Stability against breakup of d d d̄ K⁻

Four point charges move in continuous three-dimensional space, with H = Σ pᵢ²/2mᵢ + Σᵢ<ⱼ qᵢqⱼ/rᵢⱼ and ħ = 1. Particles 1 to 4 are d, d, d̄, K⁻, with charges +1, +1, −1, −1 and masses 17.75, 17.75, 17.75, 4.672 in muon masses, so that energies are in muonic hartree. Only Coulomb forces act, and nothing decays. E is the bottom of the spectrum, at zero total momentum, with identical particles symmetric in space. Labels such as 13 name groups of particles. Is there a bound state, and by how much?

All bounds are rounded outwards (lower ones down, upper ones up), with T and the required −V rounded up. Percentages come from the printed numbers and, except the first trial function's, are rounded down.

By the HVZ theorem the continuum starts at the lowest breakup into two fragments. A trial energy proves binding only against lower bounds on those. A fragment with no attraction counts as 0, and a pair with attraction −g/r and ν = 1/mᵢ + 1/mⱼ has −g²/(2ν). Triples are bounded below by a verified local energy (Barta) or by their pairs. Upper bounds come from Gaussians or from their own breakups. Rounded outwards:
13 (d d̄), 23: g = 1, ν = 1/17.75 + 1/17.75, energy −4.4375
14 (d K⁻), 24: g = 1, ν = 1/17.75 + 1/4.672, energy [−1.8493, −1.8492]
123 (d d d̄): [−4.6810, −4.6505], at least 4.8% below its pair 13
124 (d d K⁻): [−1.9935, −1.9856], at least 7.3% below its pair 14
134 (d d̄ K⁻), 234: [−4.4449, −4.4375], not shown to be below its pair 13

The breakups, up to symmetry, are:
fragments | their charges | energy
13 + 24 | 0, 0 | [−6.2868, −6.2867]
123 + 4 | +1, −1 | [−4.6810, −4.6505]
134 + 2 | −1, +1 | [−4.4449, −4.4375]
124 + 3 | +1, −1 | [−1.9935, −1.9856]
12 + 34 | +2, −2 | 0
The lowest is 13 + 24.

A first trial function is exp(−Σ aᵢⱼrᵢⱼ²), with a₁₃ = a₂₃ = 9.8, a₁₄ = a₂₄ = 1.7 and the rest zero. Its kinetic energy is (3/2)Σaν ≈ (3/2)(2 × 9.8 × 0.1127 + 2 × 1.7 × 0.2704) ≈ 4.69. Each ⟨1/r⟩ is √(8/(πΩ)), where Ω is the pair's resistance in a network of conductances aᵢⱼ: Ω₁₂ = 0.1739, Ω₁₃ = Ω₂₃ = 0.09450, Ω₁₄ = Ω₂₄ = 0.3376, Ω₃₄ = 0.3451. The potential energy is 3.827 − 2 × 5.191 − 2 × 2.746 + 2.716 ≈ −9.33. The total, about −4.64, is 26% short of −6.2868.

Sums of such Gaussians, symmetrized and with every aᵢⱼ locally optimized as a random search adds terms, under a growing cap on their widths, give in ball arithmetic the upper bounds U. Margins are relative, and rounded down.
Gaussians | U | margin below −6.2868 | seconds
1 | −5.40 | −14.2% | 0.03
3 | −6.15 | −2.18% | 0.09
8 | −6.40 | 1.80% | 0.3
20 | −6.4994 | 3.38% | 1.1
60 | −6.5195 | 3.70% | 3.1
200 | −6.5210 | 3.72% | 17

U first passes −6.2868 with eight Gaussians. The system is bound, by at least 0.234. A separate splitting of H into triples gives E ≥ −7.330, so the binding energy is at most 1.05.

In the last trial state (⟨1/r⟩ is rounded so as to raise the energy, and ⟨r⟩ is uncertified):
pairs | qᵢqⱼ | ⟨1/r⟩ | ⟨r⟩ | ⟨r⟩ of the pair alone
12 | +1 | 3.0394 | 0.434 | –
13, 23 | −1 | 6.1773 | 0.291 | 0.169
14, 24 | −1 | 3.0959 | 0.478 | 0.406
34 | +1 | 2.4652 | 0.541 | –
Its potential energy is thus V ≤ −13.041, and its kinetic energy is found to be T ≤ 24.500/m₁ + 24.500/m₂ + 40.456/m₃ + 6.9210/m₄. For other masses the same state, best dilated, gives E ≤ −V²/(4T). That proves binding if it's below each breakup whose fragments don't have opposite charges, since a 1/r tail binds any that do. For example:
change | T | E ≤ | those breakups ≥ | verdict
m₁ × 0.8 | 6.8663 | −6.192 | −6.196 (14 + 23) | undecided
m₁ × 1.25 | 6.2451 | −6.808 | −6.780 (13 + 24) | bound
m₃ × 0.8 | 7.0910 | −5.995 | −5.794 (13 + 24) | bound
m₃ × 1.25 | 6.0654 | −7.009 | −6.780 (13 + 24) | bound
m₄ × 0.8 | 6.8915 | −6.169 | −5.982 (13 + 24) | bound
m₄ × 1.25 | 6.2249 | −6.830 | −6.635 (13 + 24) | bound
m₁ and m₂ × 0.8 | 7.2113 | −5.895 | −5.703 (13 + 24) | bound
m₁ and m₂ × 1.25 | 5.9691 | −7.122 | −6.861 (13 + 24) | bound
At the original masses it's enough that −V ≥ 12.806 > √(4 × 6.5212 × 6.2868). The repulsions add up to at most 5.505 and can only raise thresholds, so they could all be 4.2% stronger.

Suppose that only one level of the trial state's symmetry lay below ρ = −6.2868, which isn't proved. With the state's variance of 0.936 and ρ − U ≥ 0.234, Temple's inequality would give E ≥ −6.521077 − 0.936/0.234 ≥ −10.53, no better than −7.330. A further calculation, which weights the residual by the inverse kinetic energy (Lehmann and Goerisch), would give −6.52493. Without the hypothesis, this shows only that some level lies between that value and ρ.